Two-photon Rabi model: bounds on ⟨σz⟩

A doublet (σz = ±1, σ₊ = σ₋† = |↑⟩⟨↓|) couples to an untruncated oscillator a. In units of a's quantum,
H = a†a + 0.5σz + 0.1(a² + a†²)(σ₊ + σ₋).
Enclose ⟨σz⟩ in the lowest of the states that H connects to |0,↓⟩ (no quanta).

Bounds are rounded outwards (lower ones down, upper ones up), and pivots are rounded down. Widths come from the printed numbers.

a²σ₊ annihilates |0,↓⟩, and a†²σ₊ and a†²σ₋ alternately generate |0,↓⟩, |2,↑⟩, |4,↓⟩, |6,↑⟩, |8,↓⟩, …. In this chain d(n) = ⟨n|H|n⟩ and β(n) = ⟨n−1|H|n⟩², counting sites from 0.
|4j,↓⟩: d(2j) = 4j − 0.5, β(2j) = 0.01(4j)(4j−1).
|4j+2,↑⟩: d(2j+1) = (4j+2) + 0.5 = 4j + 2.5, β(2j+1) = 0.01(4j+2)(4j+1).
Thus d = −0.5, 2.5, 3.5, 6.5, 7.5, 10.5, 11.5, 14.5, … and β = 0, 0.02, 0.12, 0.3, 0.56, 0.9, 1.32, 1.82, ….

The lowest state is a trial state for H + εσz, whose lowest level therefore obeys E(ε) ≤ E(0) + ε⟨σz⟩. So E(0) is needed from above, and E(±ε) from below. The state ψ = (20, −1) has Σψ² = 401 and Σdψ² = −200 + 2.5 = −197.5, and the links subtract 2(20√0.02) ≥ 5.656, so ⟨H⟩ ≤ (−197.5 − 5.656)/401 ≤ −0.5066. Its own value of σz, (−400 + 1)/401 ≈ −0.995, is no bound.

For ε = 0.05, d(2j) = 4j − 0.55 and d(2j+1) = 4j + 2.55. For any weight q > 0, a link can lower the energy by at most qψ(n)² + (β/q)ψ(n−1)², by a completed square. So H ≥ diag R, with R(n) = d(n) − q(n) − β(n+1)/q(n+1) and q(0) = 0. The weights q(2j) = 0.8(4j) and q(2j+1) = 0.8(4j+2) give
R(2j) = 4j − 0.55 − 0.8(4j) − 0.0125(4j+1) = 0.75j − 0.5625,
R(2j+1) = 4j + 2.55 − 0.8(4j+2) − 0.0125(4j+3) = 0.75j + 0.9125.
Beyond site 3, R(n) ≥ R(4) = 0.9375 ≥ x = −0.5567, so there the pivots of H − x, eliminated inwards by p(n) = d(n) − x − β(n+1)/p(n+1), are at least q(n). From q(4) = 6.4, rounding down:
p(3): 7.1067 − 0.56/6.4 → 7.0192
p(2): 4.0067 − 0.3/7.0192 → 3.9639
p(1): 3.1067 − 0.12/3.9639 → 3.0764
p(0): 0.0067 − 0.02/3.0764 → 0.0001
All are positive, so E(0.05) ≥ −0.5567.

For ε = −0.05, d(2j) = 4j − 0.45 and d(2j+1) = 4j + 2.45. The same q gives R(2j) = 0.75j − 0.4625 and R(2j+1) = 0.75j + 0.8125. Beyond site 3, R(n) ≥ R(4) = 1.0375 ≥ x = −0.4571, and from q(4) = 6.4:
p(3): 6.9071 − 0.56/6.4 → 6.8196
p(2): 4.0071 − 0.3/6.8196 → 3.9631
p(1): 2.9071 − 0.12/3.9631 → 2.8768
p(0): 0.0071 − 0.02/2.8768 → 0.0001
So E(−0.05) ≥ −0.4571.

Hence ⟨σz⟩ ≥ (−0.5567 + 0.5066)/0.05 = −1.002 (which is trivial) and ⟨σz⟩ ≤ (−0.5066 + 0.4571)/0.05 = −0.99. With more digits in the energies:
last site kept | ε | lower | upper | width/range of σz
1 | ±0.1 | −0.9966 | −0.9943 | 0.0012
1 | ±0.01 | −1.004 | −0.987 | 0.0085
1 | ±0.001 | −1.08 | −0.91 | 0.085
3 | ±0.1 | −0.99578 | −0.99517 | 3.1e-4
3 | ±0.01 | −0.995526 | −0.995463 | 3.2e-5
3 | ±0.001 | −0.995508 | −0.995482 | 1.3e-5
5 | ±0.1 | −0.99578 | −0.99517 | 3.1e-4
5 | ±0.01 | −0.995525 | −0.995464 | 3.1e-5
5 | ±0.001 | −0.9954981 | −0.9954918 | 3.2e-6

The curvature −E″(0) ≈ 0.0060 adds about 0.0060|ε| to the width at small ε, while errors in the energies are divided by |ε|. From the row with last site 5 and ε = ±0.001, −0.9954981 ≤ ⟨σz⟩ ≤ −0.9954918.